# Squares that vanish on the high-spin state: the three half-filled orbitals of CrS⁻ at 2.35 Å, taken as a quartet

CrS⁻, with its nuclei 2.35 Å apart along z. We keep 3 electrons in 3 localized ROHF/def2-SVP orbitals of the quartet, and freeze the other 38. Half filled in the mean field: 1 = dxy(Cr), 2 = dx²−y²(Cr), 3 = dyz(Cr).

H = Σ h_pq E_pq + ½ Σ (pq|rs) (E_pq E_rs − δ_qr E_ps), where E_pq = a†_p↑ a_q↑ + a†_p↓ a_q↓. It is defined by these rounded integrals, in millihartree, with h_pq = h_qp and (pq|rs) = (qp|rs) = (rs|pq). Any others are zero.
h11 = −1763, h22 = −1743, h33 = −1713
(11|11) = 797, (11|22) = 752, (11|33) = 729, (22|22) = 775, (22|33) = 720, (33|33) = 785
(12|12) = 17, (13|13) = 31, (23|23) = 32

Proved bounds are rounded outwards. Means, estimates and other approximate numbers below are rounded one at a time, so a list of them can miss its exact total in the last digit, and one that shows as zero may just be small.

The determinant |↑↑↑⟩, with every spin up, is the only one with its spin, so it is an exact eigenstate. Its energy is E₀ = −1763 − 1743 − 1713 + 752 + 729 + 720 − 17 − 31 − 32 = −3098. Is it the lowest state of 3 electrons, and by how much? The aim is to decide that by writing H − E₀ as a sum of squares |A|² = A†A with nothing left over.

Diagonalizing in floating point finds no lower state, so try to prove that there is none.

## Which squares can appear

The squares must add up to zero in this state, so each A must annihilate it. Write E12 for E_pq with p = 1 and q = 2, n1 = E11 and T12 = E12 + E21. The state has no singlet pair to remove and no room to add one, so P_pp = a_p↓ a_p↑ and P_pq = a_q↓ a_p↑ + a_p↓ a_q↑ annihilate it, and so do their adjoints. No electron can move either, so E_pq − δ_pq annihilates it too. Operators that remove a triplet pair don't, so the repulsion of triplet pairs has to be disposed of in some other way. Between the pairs pq and rs it is (pr|qs) − (ps|qr), with the lower triangle
12: 735
13: 0, 698
23: 0, 0, 688

## Cancelling the triplet repulsion

Each electron has two partners, so for any symmetric matrix λ we may subtract λ(1) + λ(2) from the repulsion of every pair if we add 2 λ to h. With three orbitals, λ has just as many elements as the triplet matrix, and cancels it exactly. The diagonal needs λ_pp + λ_qq = (pp|qq) − (pq|pq), and the rest λ_pq = (pq|rr) − (pr|rq), where r is the third orbital:
λ11 = 372.5, λ22 = 362.5, λ33 = 325.5

What remains is H − E₀ = Σ M_xy P_x†P_y + f. Between the pairs pq and rs, M is half of (pr|qs) + (ps|qr) for the shifted repulsion:
P11: 52
P22: 17, 50
P33: 31, 32, 134
P12: 0, 0, 0, 17
P13: 0, 0, 0, 0, 31
P23: 0, 0, 0, 0, 0, 32
The one-electron part f vanishes in the high-spin state. With its highest level taken as zero, it is
f = 44 − 44 n3

## Paying for the one-electron part

Let N_s = Σ |P_pp|² + ½ Σ_{p<q} |P_pq|² count the singlet pairs. It equals (3.75 − S(S + 1))/2 for total spin S, and so does the same sum for the adjoints. Call the margin of a matrix the largest γ for which its quadratic form is still a sum of squares after subtracting γ N_s. It is the lowest eigenvalue between normalized pairs, which we round down and check exactly. M has the margin 33.8, but f favours pairing the electrons in its lowest eigenvectors, and has to be paid for first.

The squares of the adjoints supply one-electron terms. For different p, q and r,
P_pp P_pp† − P_pp† P_pp = 1 − n_p
P_pq P_pq† − P_pq† P_pq = 2 − n_p − n_q
P_pq P_pp† − P_pp† P_pq = −E_pq
P_rq P_rp† − P_rp† P_rq = −E_pq
So look for a symmetric Q with Σ Q_xy (P_y P_x† − P_x† P_y) = f, up to a multiple of the fixed number of electrons. Then what remains is Σ Q_xy P_y P_x† + Σ (M − Q)_xy P_x†P_y. The simplest solution pays for each level with its own P_pp, and for each hop with the P_pp of the lower of its two orbitals:
Q(P33, P33) = 44
Q has the margin 0 and M − Q has 32.2, so H − E₀ ≥ 32.2 N_s.

There are more unknowns than equations, so the other pairs can share the load. A numerical search for the largest total margin reaches about 33.9 (computed, not proved), and its rounded Q gains only 1.4 over the simplest solution, so we keep the simplest one.

## Result

So it is proved that the multiplet with S = 3/2 is the only ground state of this Hamiltonian, as Hund's first rule would suggest, with the energy −3098 exactly, and that every other spin lies above it by at least the amount in the table. Only these orbitals take part, and they were optimized for one spin, so this doesn't settle the molecule's own spin.
The last column comes from diagonalizing in floating point, and isn't part of the proof.

| S | N_s | lower bound on its energy minus E₀ | computed |
| --- | --- | --- | --- |
| 1/2 | 1.5 | 48.3 | 65.5 |

# The same method for the three half-filled orbitals of CoH₂, taken as a quartet

CoH₂, linear at the metal. It lies along z. Bond lengths in Å: Co–H2, Co–H3 1.55. We keep 3 electrons in 3 localized ROHF/def2-SVP orbitals of the quartet, and freeze the other 26. Half filled in the mean field: 1 = dxy(Co), 2 = dxz(Co), 3 = d(Co).

H = Σ h_pq E_pq + ½ Σ (pq|rs) (E_pq E_rs − δ_qr E_ps), where E_pq = a†_p↑ a_q↑ + a†_p↓ a_q↓. It is defined by these rounded integrals, in millihartree, with h_pq = h_qp and (pq|rs) = (qp|rs) = (rs|pq). Any others are zero.
h11 = −2443, h22 = −2454, h33 = −2355
(11|11) = 987, (11|22) = 913, (11|33) = 870, (22|22) = 992, (22|33) = 877, (33|33) = 905
(12|12) = 38, (13|13) = 37, (23|23) = 35

The determinant |↑↑↑⟩, with every spin up, is the only one with its spin, so it is an exact eigenstate. Its energy is E₀ = −2443 − 2454 − 2355 + 913 + 870 + 877 − 38 − 37 − 35 = −4702. Is it the lowest state of 3 electrons, and by how much? The aim is to decide that by writing H − E₀ as a sum of squares |A|² = A†A with nothing left over.

Diagonalizing in floating point finds no lower state, so try to prove that there is none.

## Which squares can appear

The state has no singlet pair to remove and no room to add one, so P_pp = a_p↓ a_p↑ and P_pq = a_q↓ a_p↑ + a_p↓ a_q↑ annihilate it, and so do their adjoints. Operators that remove a triplet pair don't, so the repulsion of triplet pairs has to be disposed of in some other way. Between the pairs pq and rs it is (pr|qs) − (ps|qr), with the lower triangle
12: 875
13: 0, 833
23: 0, 0, 842

## Cancelling the triplet repulsion

Each electron has two partners, so for any symmetric matrix λ we may subtract λ(1) + λ(2) from the repulsion of every pair if we add 2 λ to h. The diagonal needs λ_pp + λ_qq = (pp|qq) − (pq|pq), and the rest λ_pq = (pq|rr) − (pr|rq), where r is the third orbital:
λ11 = 433, λ22 = 442, λ33 = 400

What remains is H − E₀ = Σ M_xy P_x†P_y + f. Between the pairs pq and rs, M is half of (pr|qs) + (ps|qr) for the shifted repulsion:
P11: 121
P22: 38, 108
P33: 37, 35, 105
P12: 0, 0, 0, 38
P13: 0, 0, 0, 0, 37
P23: 0, 0, 0, 0, 0, 35
The one-electron part f vanishes in the high-spin state. With its highest level taken as zero, it is
f = 37 − 22 n1 − 15 n2

## Paying for the one-electron part

Let N_s = Σ |P_pp|² + ½ Σ_{p<q} |P_pq|² count the singlet pairs. It equals (3.75 − S(S + 1))/2 for total spin S, and so does the same sum for the adjoints. M has the margin 70, but f favours pairing the electrons in its lowest eigenvectors, and has to be paid for first.

The simplest solution pays for each level with its own P_pp, and for each hop with the P_pp of the lower of its two orbitals:
Q(P11, P11) = 22, Q(P22, P22) = 15
Q has the margin 0 and M − Q has 57.8, so H − E₀ ≥ 57.8 N_s.

A numerical search for the largest total margin reaches about 69.9 (computed, not proved), and its rounded Q is
Q(P11, P11) = 33, Q(P22, P22) = 26, Q(P33, P33) = 14, Q(P12, P12) = 3, Q(P11, P22) = 23, Q(P11, P33) = 17, Q(P22, P33) = 19
Q has the margin 0 and M − Q has 69.4, so H − E₀ ≥ 69.4 N_s.

## Result

So it is proved that the multiplet with S = 3/2 is the only ground state of this Hamiltonian, as Hund's first rule would suggest, with the energy −4702 exactly, and that every other spin lies above it by at least the amount in the table. Only these orbitals take part, and they were optimized for one spin, so this doesn't settle the molecule's own spin.
The last column comes from diagonalizing in floating point, and isn't part of the proof.

| S | N_s | lower bound on its energy minus E₀ | computed |
| --- | --- | --- | --- |
| 1/2 | 1.5 | 104.1 | 106.7 |

# The same method for the three half-filled orbitals of CoH₂ with its Co–H3 bond stretched to 1.80 Å, taken as a quartet

CoH₂, linear at the metal, with its Co–H3 bond stretched from 1.55 to 1.80 Å. It lies along z. Bond lengths in Å: Co–H2 1.55. We keep 3 electrons in 3 localized ROHF/def2-SVP orbitals of the quartet, and freeze the other 26. Half filled in the mean field: 1 = dxy(Co), 2 = dxz(Co), 3 = d(Co).

H = Σ h_pq E_pq + ½ Σ (pq|rs) (E_pq E_rs − δ_qr E_ps), where E_pq = a†_p↑ a_q↑ + a†_p↓ a_q↓. It is defined by these rounded integrals, in millihartree, with h_pq = h_qp and (pq|rs) = (qp|rs) = (rs|pq). Any others are zero.
h11 = −2461, h22 = −2473, h33 = −2392
(11|11) = 988, (11|22) = 913, (11|33) = 879, (22|22) = 993, (22|33) = 888, (33|33) = 925
(12|12) = 39, (13|13) = 38, (23|23) = 35

The determinant |↑↑↑⟩, with every spin up, is the only one with its spin, so it is an exact eigenstate. Its energy is E₀ = −2461 − 2473 − 2392 + 913 + 879 + 888 − 39 − 38 − 35 = −4758. Is it the lowest state of 3 electrons, and by how much? The aim is to decide that by writing H − E₀ as a sum of squares |A|² = A†A with nothing left over.

Diagonalizing in floating point finds no lower state, so try to prove that there is none.

## Which squares can appear

The state has no singlet pair to remove and no room to add one, so P_pp = a_p↓ a_p↑ and P_pq = a_q↓ a_p↑ + a_p↓ a_q↑ annihilate it, and so do their adjoints. Operators that remove a triplet pair don't, so the repulsion of triplet pairs has to be disposed of in some other way. Between the pairs pq and rs it is (pr|qs) − (ps|qr), with the lower triangle
12: 874
13: 0, 841
23: 0, 0, 853

## Cancelling the triplet repulsion

Each electron has two partners, so for any symmetric matrix λ we may subtract λ(1) + λ(2) from the repulsion of every pair if we add 2 λ to h. The diagonal needs λ_pp + λ_qq = (pp|qq) − (pq|pq), and the rest λ_pq = (pq|rr) − (pr|rq), where r is the third orbital:
λ11 = 431, λ22 = 443, λ33 = 410

What remains is H − E₀ = Σ M_xy P_x†P_y + f. Between the pairs pq and rs, M is half of (pr|qs) + (ps|qr) for the shifted repulsion:
P11: 126
P22: 39, 107
P33: 38, 35, 105
P12: 0, 0, 0, 39
P13: 0, 0, 0, 0, 38
P23: 0, 0, 0, 0, 0, 35
The one-electron part f vanishes in the high-spin state. With its highest level taken as zero, it is
f = 42 − 27 n1 − 15 n2

## Paying for the one-electron part

Let N_s = Σ |P_pp|² + ½ Σ_{p<q} |P_pq|² count the singlet pairs. It equals (3.75 − S(S + 1))/2 for total spin S, and so does the same sum for the adjoints. M has the margin 70, but f favours pairing the electrons in its lowest eigenvectors, and has to be paid for first.

The simplest solution pays for each level with its own P_pp, and for each hop with the P_pp of the lower of its two orbitals:
Q(P11, P11) = 27, Q(P22, P22) = 15
Q has the margin 0 and M − Q has 56.3, so H − E₀ ≥ 56.3 N_s.

A numerical search for the largest total margin reaches about 69.6 (computed, not proved), and its rounded Q is
Q(P11, P11) = 36, Q(P22, P22) = 24, Q(P33, P33) = 13, Q(P12, P12) = 4, Q(P11, P22) = 22, Q(P11, P33) = 17, Q(P22, P33) = 18
Q has the margin −0.4 and M − Q has 69.1, so H − E₀ ≥ 68.7 N_s.

## Result

So it is proved that the multiplet with S = 3/2 is the only ground state of this Hamiltonian, as Hund's first rule would suggest, with the energy −4758 exactly, and that every other spin lies above it by at least the amount in the table. Only these orbitals take part, and they were optimized for one spin, so this doesn't settle the molecule's own spin.
The last column comes from diagonalizing in floating point, and isn't part of the proof.

| S | N_s | lower bound on its energy minus E₀ | computed |
| --- | --- | --- | --- |
| 1/2 | 1.5 | 103.05 | 107.0 |

# The same method for the three half-filled orbitals of CoH₂ with its Co–H3 bond stretched to 2.60 Å, taken as a quartet

CoH₂, linear at the metal, with its Co–H3 bond stretched from 1.55 to 2.60 Å. It lies along z. Bond lengths in Å: Co–H2 1.55. We keep 3 electrons in 3 localized ROHF/def2-SVP orbitals of the quartet, and freeze the other 26. Half filled in the mean field: 1 = dxy(Co), 2 = dxz(Co), 3 = d(Co).

H = Σ h_pq E_pq + ½ Σ (pq|rs) (E_pq E_rs − δ_qr E_ps), where E_pq = a†_p↑ a_q↑ + a†_p↓ a_q↓. It is defined by these rounded integrals, in millihartree, with h_pq = h_qp and (pq|rs) = (qp|rs) = (rs|pq). Any others are zero.
h11 = −2507, h22 = −2522, h33 = −2455
(11|11) = 989, (11|22) = 915, (11|33) = 887, (22|22) = 995, (22|33) = 897, (33|33) = 942
(12|12) = 39, (13|13) = 39, (23|23) = 36

The determinant |↑↑↑⟩, with every spin up, is the only one with its spin, so it is an exact eigenstate. Its energy is E₀ = −2507 − 2522 − 2455 + 915 + 887 + 897 − 39 − 39 − 36 = −4899. Is it the lowest state of 3 electrons, and by how much? The aim is to decide that by writing H − E₀ as a sum of squares |A|² = A†A with nothing left over.

Diagonalizing in floating point finds no lower state, so try to prove that there is none.

## Which squares can appear

The state has no singlet pair to remove and no room to add one, so P_pp = a_p↓ a_p↑ and P_pq = a_q↓ a_p↑ + a_p↓ a_q↑ annihilate it, and so do their adjoints. Operators that remove a triplet pair don't, so the repulsion of triplet pairs has to be disposed of in some other way. Between the pairs pq and rs it is (pr|qs) − (ps|qr), with the lower triangle
12: 876
13: 0, 848
23: 0, 0, 861

## Cancelling the triplet repulsion

Each electron has two partners, so for any symmetric matrix λ we may subtract λ(1) + λ(2) from the repulsion of every pair if we add 2 λ to h. The diagonal needs λ_pp + λ_qq = (pp|qq) − (pq|pq), and the rest λ_pq = (pq|rr) − (pr|rq), where r is the third orbital:
λ11 = 431.5, λ22 = 444.5, λ33 = 416.5

What remains is H − E₀ = Σ M_xy P_x†P_y + f. Between the pairs pq and rs, M is half of (pr|qs) + (ps|qr) for the shifted repulsion:
P11: 126
P22: 39, 106
P33: 39, 36, 109
P12: 0, 0, 0, 39
P13: 0, 0, 0, 0, 39
P23: 0, 0, 0, 0, 0, 36
The one-electron part f vanishes in the high-spin state. With its highest level taken as zero, it is
f = 33 − 22 n1 − 11 n2

## Paying for the one-electron part

Let N_s = Σ |P_pp|² + ½ Σ_{p<q} |P_pq|² count the singlet pairs. It equals (3.75 − S(S + 1))/2 for total spin S, and so does the same sum for the adjoints. M has the margin 71.3, but f favours pairing the electrons in its lowest eigenvectors, and has to be paid for first.

The simplest solution pays for each level with its own P_pp, and for each hop with the P_pp of the lower of its two orbitals:
Q(P11, P11) = 22, Q(P22, P22) = 11
Q has the margin 0 and M − Q has 60.1, so H − E₀ ≥ 60.1 N_s.

A numerical search for the largest total margin reaches about 70.4 (computed, not proved), and its rounded Q is
Q(P11, P11) = 28, Q(P22, P22) = 17, Q(P33, P33) = 10, Q(P12, P12) = 4, Q(P11, P22) = 19, Q(P11, P33) = 15, Q(P22, P33) = 13
Q has the margin 0 and M − Q has 70, so H − E₀ ≥ 70 N_s.

## Result

So it is proved that the multiplet with S = 3/2 is the only ground state of this Hamiltonian, as Hund's first rule would suggest, with the energy −4899 exactly, and that every other spin lies above it by at least the amount in the table. Only these orbitals take part, and they were optimized for one spin, so this doesn't settle the molecule's own spin.
The last column comes from diagonalizing in floating point, and isn't part of the proof.

| S | N_s | lower bound on its energy minus E₀ | computed |
| --- | --- | --- | --- |
| 1/2 | 1.5 | 105 | 108.4 |

# The same method for one N–H σ bond and one unpaired electron of HOCH₂···H···NH₂ with H1 1.80 Å from C and 1.05 Å from N

The reacting complex HOCH₂···H···NH₂, with H1 1.80 Å from C and 1.05 Å from N, in a straight line. We keep 3 electrons in 3 localized ROHF/cc-pVDZ orbitals of the doublet, and freeze the other 24. Filled in the mean field: 1 = σ(H1–N). Half filled: 2 = sp(C). Empty: 3 = σ*(H1–N).

H = Σ h_pq E_pq + ½ Σ (pq|rs) (E_pq E_rs − δ_qr E_ps), where E_pq = a†_p↑ a_q↑ + a†_p↓ a_q↓. It is defined by these rounded integrals, in units of 5 millihartree, with h_pq = h_qp and (pq|rs) = (qp|rs) = (rs|pq). Any others are zero.
h11 = −357, h22 = −197, h33 = −157, h12 = 4, h13 = −6, h23 = −23
(11|11) = 148, (11|22) = 61, (11|33) = 132, (22|22) = 111, (22|33) = 69, (33|33) = 131
(12|12) = 6, (13|13) = 32, (23|23) = 9
(11|12) = −14, (11|13) = −4, (11|23) = 15, (22|12) = 9, (22|13) = 8, (22|23) = −14, (33|12) = −8, (33|13) = 3, (33|23) = 12
(12|13) = 8, (12|23) = −5, (13|23) = −4

The determinant |↑↑↑⟩, with every spin up, is the only one with its spin, so it is an exact eigenstate. Its energy is E₀ = −357 − 197 − 157 + 61 + 132 + 69 − 6 − 32 − 9 = −496. Is it the lowest state of 3 electrons, and by how much? The aim is to decide that by writing H − E₀ as a sum of squares |A|² = A†A with nothing left over.

Let E be the lowest energy. Diagonalizing in floating point puts it below E₀, so first prove that.

## A trial state

H is small enough to diagonalize numerically, so we use the ground state and its energy to choose a short trial state, allowing up to seven configurations and 26 determinants in all. For an upper bound, mix these configurations, where |2↑0⟩ means a†_1↑ a†_1↓ a†_2↑ acting on the vacuum, and so on:
φ1 = |2↑0⟩
φ2 = |0↑2⟩
The determinant |2↑0⟩ has the energy −2·357 − 197 + 148 + 2·61 − 6 = −647. By the Slater–Condon rules, the lower triangle of ⟨φi|H + 647|φj⟩ is
φ1: 0
φ2: 32, 396
Take ψ = 10 φ1 − φ2. Then ⟨ψ|H + 647|ψ⟩ = −244 and ⟨ψ|ψ⟩ = 101, so E ≤ −647 − 244/101 ≤ −649.41.

That is at least 153.41 below E₀, so the high-spin state isn't the ground state, and something must be left over. The same squares will then bound how much lower the other spins can be.

## Which squares can appear

The state has no singlet pair to remove and no room to add one, so P_pp = a_p↓ a_p↑ and P_pq = a_q↓ a_p↑ + a_p↓ a_q↑ annihilate it, and so do their adjoints. Operators that remove a triplet pair don't, so the repulsion of triplet pairs has to be disposed of in some other way. Between the pairs pq and rs it is (pr|qs) − (ps|qr), with the lower triangle
12: 55
13: 7, 100
23: −13, −4, 60

## Cancelling the triplet repulsion

Each electron has two partners, so for any symmetric matrix λ we may subtract λ(1) + λ(2) from the repulsion of every pair if we add 2 λ to h. The diagonal needs λ_pp + λ_qq = (pp|qq) − (pq|pq), and the rest λ_pq = (pq|rr) − (pr|rq), where r is the third orbital:
λ11 = 47.5, λ22 = 7.5, λ33 = 52.5, λ12 = −4, λ13 = 13, λ23 = 7

What remains is H − E₀ = Σ M_xy P_x†P_y + f. Between the pairs pq and rs, M is half of (pr|qs) + (ps|qr) for the shifted repulsion:
P11: 53
P22: 6, 96
P33: 32, 9, 26
P12: −10, 13, −4, 6
P13: −17, −5, −10, 8, 32
P23: 8, −21, 5, −5, −4, 9
The one-electron part f vanishes in the high-spin state. With its highest level taken as zero, it is
f = 340 − 210 n1 − 130 n2 − 4 T12 + 20 T13 − 9 T23

## Paying for the one-electron part

Let N_s = Σ |P_pp|² + ½ Σ_{p<q} |P_pq|² count the singlet pairs. It equals (3.75 − S(S + 1))/2 for total spin S, and so does the same sum for the adjoints. M has the margin 1.14, but f favours pairing the electrons in its lowest eigenvectors, and has to be paid for first.

The simplest solution pays for each level with its own P_pp, and for each hop with the P_pp of the lower of its two orbitals:
Q(P11, P11) = 210, Q(P22, P22) = 130, Q(P11, P12) = 4, Q(P11, P13) = −20, Q(P22, P23) = 9
Q has the margin −3.89 and M − Q has −165.79, so H − E₀ ≥ −169.68 N_s.

A numerical search for the largest total margin reaches about −103.45 (computed, not proved), and its rounded Q is
Q(P11, P11) = 154.7, Q(P22, P22) = 76.9, Q(P33, P33) = 1.9, Q(P12, P12) = 57.5, Q(P13, P13) = 2.5, Q(P23, P23) = 0.3, Q(P11, P22) = 5.5, Q(P11, P33) = 17.3, Q(P11, P12) = −9.7, Q(P11, P13) = −15.7, Q(P11, P23) = 5.4, Q(P22, P33) = 0.3, Q(P22, P12) = 14.5, Q(P22, P23) = 0.2, Q(P33, P12) = −1.7, Q(P33, P13) = −1.8, Q(P33, P23) = 0.6, Q(P12, P13) = 8.2, Q(P12, P23) = −2.5, Q(P13, P23) = −0.8
Q has the margin −0.13 and M − Q has −103.51, so H − E₀ ≥ −103.64 N_s.

## Result

So it is proved that the ground state of this Hamiltonian lies between 153.41 and 155.46 below the high-spin state, and that each spin obeys the bound in the table.
The last column comes from diagonalizing in floating point, and isn't part of the proof.

| S | N_s | lower bound on its energy minus E₀ | computed |
| --- | --- | --- | --- |
| 1/2 | 1.5 | −155.46 | −154.20 |